An exciton in a polarizable monolayer in a magnetic field

The Rytova–Keldysh attraction with screening length r₀ = 10 is v = ∫₀^∞ e^(−t) dt/√(r² + 100t²). In excitonic units the relative motion in the continuum plane has H = −½∇² + V, with V = −v + 0.0002r² for equal masses and zero pseudomomentum in a field B = 0.04. Enclose E, the lowest level with angular momentum m = 1.

Bounds are rounded outwards (lower ones down, upper ones up), and coefficients so as to lower each tangent and raise the parabola. Gaps and percentages come from the printed numbers.

On radial functions, with measure r dr, H = −½(d²/dr² + (1/r)d/dr) + 0.5/r² + V. Near 0, v ≈ 0.1 ln(11.23/r) + 0.01r, and far out v ≈ 1/r − 100/r³. Since V ≥ −1/r, the Coulomb level with no nodes, n = 3/2, gives E ≥ −1²/(2·1.5²) = −2/9. V is convex in 1/r, so it lies above its tangent at r = 5.2, −0.0307 − 0.4144/r. Hence E ≥ −0.0307 − 0.4144²/(2·1.5²) ≥ −0.0689. V is concave in r², so it lies below the parabola −0.1273 + 0.0008365r² that touches at r = 7. Its frequency is ω = √0.001673, so E ≤ −0.1273 + 2ω ≤ −0.0454.

The positive function ψ = r (r + 14)^(8.68) exp(−0.716r) has
  Hψ/ψ = V − 0.256328 + 0.144/r + 7.14488/(r + 14) − 33.3312/(r + 14)².
Interval arithmetic shows that this exceeds −0.0584 everywhere, so by Barta's theorem E does too.
Some values, each from the unrounded v:
r | r·v | V | tangent | parabola | Hψ/ψ
0.2 | 0.0809 | −0.405 | −2.10 | −0.127 | 0.397
0.6 | 0.179 | −0.299 | −0.721 | −0.127 | 0.0182
2 | 0.379 | −0.189 | −0.238 | −0.124 | −0.0569
3 | 0.470 | −0.155 | −0.169 | −0.120 | −0.0581
5 | 0.592 | −0.113 | −0.114 | −0.106 | −0.0573
6 | 0.637 | −0.0989 | −0.0998 | −0.0972 | −0.0573
10 | 0.755 | −0.0555 | −0.0721 | −0.0437 | −0.0576
20 | 0.881 | 0.0359 | −0.0514 | 0.207 | −0.0319
30 | 0.930 | 0.149 | −0.0445 | 0.626 | 0.0426

Temple's E ≥ ⟨H⟩ − variance/(ρ − ⟨H⟩) needs a floor ρ under all but one level of m = 1. The tangent at r = 8.6, with n = 5/2, gives 0.01805 − 0.7494²/(2·2.5²) ≥ −0.02688. That is used as ρ. The trial φ = r (1 + 0.41r)exp(−0.41r) has Hφ = r (0.3362 − 0.0344605r)exp(−0.41r) + Vφ, so ⟨H⟩ ≈ 0.0420250 − 0.1092707 + 0.0104105 = −0.0568352, the first term being kinetic, with variance 4.47e-5. Subtracting 4.47e-5/0.0300 gives E ≥ −0.0584.

Lehmann's and Ritz's bounds from r (1 + αr)exp(−αr), with a geometric sequence of α chosen afresh in each row. The moments (uncertified) are Ritz's, and the variance is that of the mixture with the highest Temple bound. Gaps are relative to the last ⟨v⟩.
functions | first α | ratio | ⟨r⟩ | ⟨v⟩ | variance | lower | upper | gap/⟨v⟩ | seconds, given the α
1 | 0.41 | – | 6.59 | 0.109 | 4.5e-5 | −0.0584 | −0.0568 | 0.015 | 0.009
2 | 0.46 | 1.2 | 6.51 | 0.109 | 1.5e-5 | −0.05761 | −0.05710 | 0.0047 | 0.01
3 | 0.33 | 1.2 | 6.48 | 0.109 | 6.1e-6 | −0.05736 | −0.05716 | 0.0018 | 0.02
5 | 0.3 | 1.2 | 6.46 | 0.109 | 2.4e-7 | −0.0572048 | −0.0571970 | 7.2e-5 | 0.02
8 | 0.3 | 1.2 | 6.46 | 0.109 | 2.9e-8 | −0.05719841 | −0.05719745 | 8.8e-6 | 0.03
12 | 0.3 | 1.2 | 6.46 | 0.109 | 6.8e-10 | −0.057197538 | −0.057197514 | 2.2e-7 | 0.05

So −0.057197538 ≤ E ≤ −0.057197514. Half of the variance comes from r < 7.4 with one function, and from r < 0.16 with 12. Relative to ⟨v⟩, the earlier lower bounds fall short of the best upper one by 151% (Coulomb), 11% (tangent) and 1.1% (Barta).

Varying r₀:
r₀ | tangent | parabola | lower | upper
3.5 | −0.1225 | −0.081 | −0.10816 | −0.10815
7 | −0.086 | −0.0577 | −0.07354 | −0.07353
10 | −0.0689 | −0.0454 | −0.05720 | −0.05719
14 | −0.0542 | −0.0343 | −0.04303 | −0.04301
28 | −0.02847 | −0.0133 | −0.01799 | −0.01798